Quantum Max Cut on a rectified pentagonal prism, with weights

On 15 qubits, hᵢⱼ = (1 − SWAPᵢⱼ)/2 projects on a singlet. Bound the top eigenvalue λ of Σ w hᵢⱼ over the 30 edges:
w = 2 on the path 1–2–…–5, 1–7, 2–5, 2–6, 4–10, 4–12, 6–7, 7–8, 7–15, 8–14, 9–11, 9–14, 10–11, 11–12, 11–13, 13–14, 14–15
w = 1 on 1–3, 1–15, 3–12, 5–6, 5–10, 6–8, 8–9, 9–10, 12–13, 13–15

Bounds are rounded outwards (lower ones down, upper ones up). Percentages come from the printed bounds, and the share of λ that the matching achieves is rounded down.

Any state's score bounds λ from below. A maximum cut, {1,3,5,6,8,9,10,12,13,15} | {2,4,7,11,14}, misses 1–3, 1–15, 3–12, 5–6, 5–10, 6–8, 8–9, 9–10, 12–13, 13–15, and scores 40/2 as a product state. Singlets on the matching 1–3, 2–6, 4–5, 7–8, 9–14, 10–11, 12–13 leave 1/4 on the other edges, and score 12 + 38/4 = 21.5.

From above, a star of d edges has Σh ≤ (d+1)/2, so the positive parts of 2⟨h⟩ − 1 form a fractional matching. Its dual, yᵢ + yⱼ ≥ w with y = 3/2 on {2,4,7,11,14} and 1/2 on {1,3,5,6,8,9,10,12,13,15}, gives λ ≤ (50 + 12.5)/2 = 31.25.

Squares of Hermitian operators are nonnegative, and expand by h² = h and {hᵢⱼ, hᵢₖ} = (hᵢⱼ + hᵢₖ − hⱼₖ)/2. Images are under the 20 symmetries generated by (2 7)(3 15)(4 14)(5 8)(9 10)(12 13), (1 3)(4 7)(5 6)(8 10)(11 14)(12 15) and (1 5)(3 6)(4 7)(8 12)(9 13)(10 15)(11 14).
  (7 − 3(h₁,₂ + h₂,₃ + h₂,₅ + h₂,₆))² = 49 − 19.5(h₁,₂ + h₂,₃ + h₂,₅ + h₂,₆) − 4.5(h₁,₃ + h₁,₅ + h₁,₆ + h₃,₅ + h₃,₆ + h₅,₆), weight 4, 5 images
  (3 − 2(h₁,₂ + h₁,₃ + h₂,₃))² = 9 − 6(h₁,₂ + h₁,₃ + h₂,₃), weight 7, 10 images
The weighted sum is ≥ 0, with constant 5×4×49 + 10×7×9 = 1610. Dropping non-edges, each coefficient of −h should reach 60w:
  20 edges like 1–2: 4×19.5 + 7×6 = 120
  10 edges like 1–3: 4×4.5 + 7×6 = 60
So λ ≤ 1610/60 < 26.8334.

Diagonalization certifies 24.9636 ≤ λ ≤ 24.9637. Measured from the lower end, the stars are 25% off and these squares 7.5%. At level k of a hierarchy, a semidefinite program finds the best sum of squares of degree-k polynomials in Paulis or swaps:
  Pauli level 1 (10 moments): λ ≤ 35.0001, 40% off
  swap level 1 (251 moments, 0.2 s): λ ≤ 25.7674, 3.2% off
  Pauli level 2 (251 moments, 0.4 s): λ ≤ 25.4193, 1.8% off

Uncertified ⟨h⟩ at swap level 1 (in brackets, the top eigenstate), for one edge of each symmetry class: 0.56 (0.61) on 1–2, 0.32 (0.05) on 1–3.

Total spin 15/2 scores 0. For each lower total spin S, the top eigenvalue, and its bound from swap level 1 with ⟨hS²⟩ = S(S+1)⟨h⟩ imposed:
  S = 13/2, irrep [14,1], dimension 15 − 1 = 14: 6; bound 6.378
  S = 11/2, irrep [13,2], dimension 105 − 15 = 90: 11.810; bound 12.622
  S = 9/2, irrep [12,3], dimension 455 − 105 = 350: 17.059; bound 18.095
  S = 7/2, irrep [11,4], dimension 1365 − 455 = 910: 21.342; bound 22.333
  S = 5/2, irrep [10,5], dimension 3003 − 1365 = 1638: 24.964; bound 25.217
  S = 3/2, irrep [9,6], dimension 5005 − 3003 = 2002: 24.884; bound 25.741
  S = 1/2, irrep [8,7], dimension 6435 − 5005 = 1430: 24.906; bound 25.766
Only S = 1/2, 3/2 and 5/2 have bounds reaching λ.

By the printed squares alone, the matching achieves 21.5/26.8334 ≥ 80.1% of λ.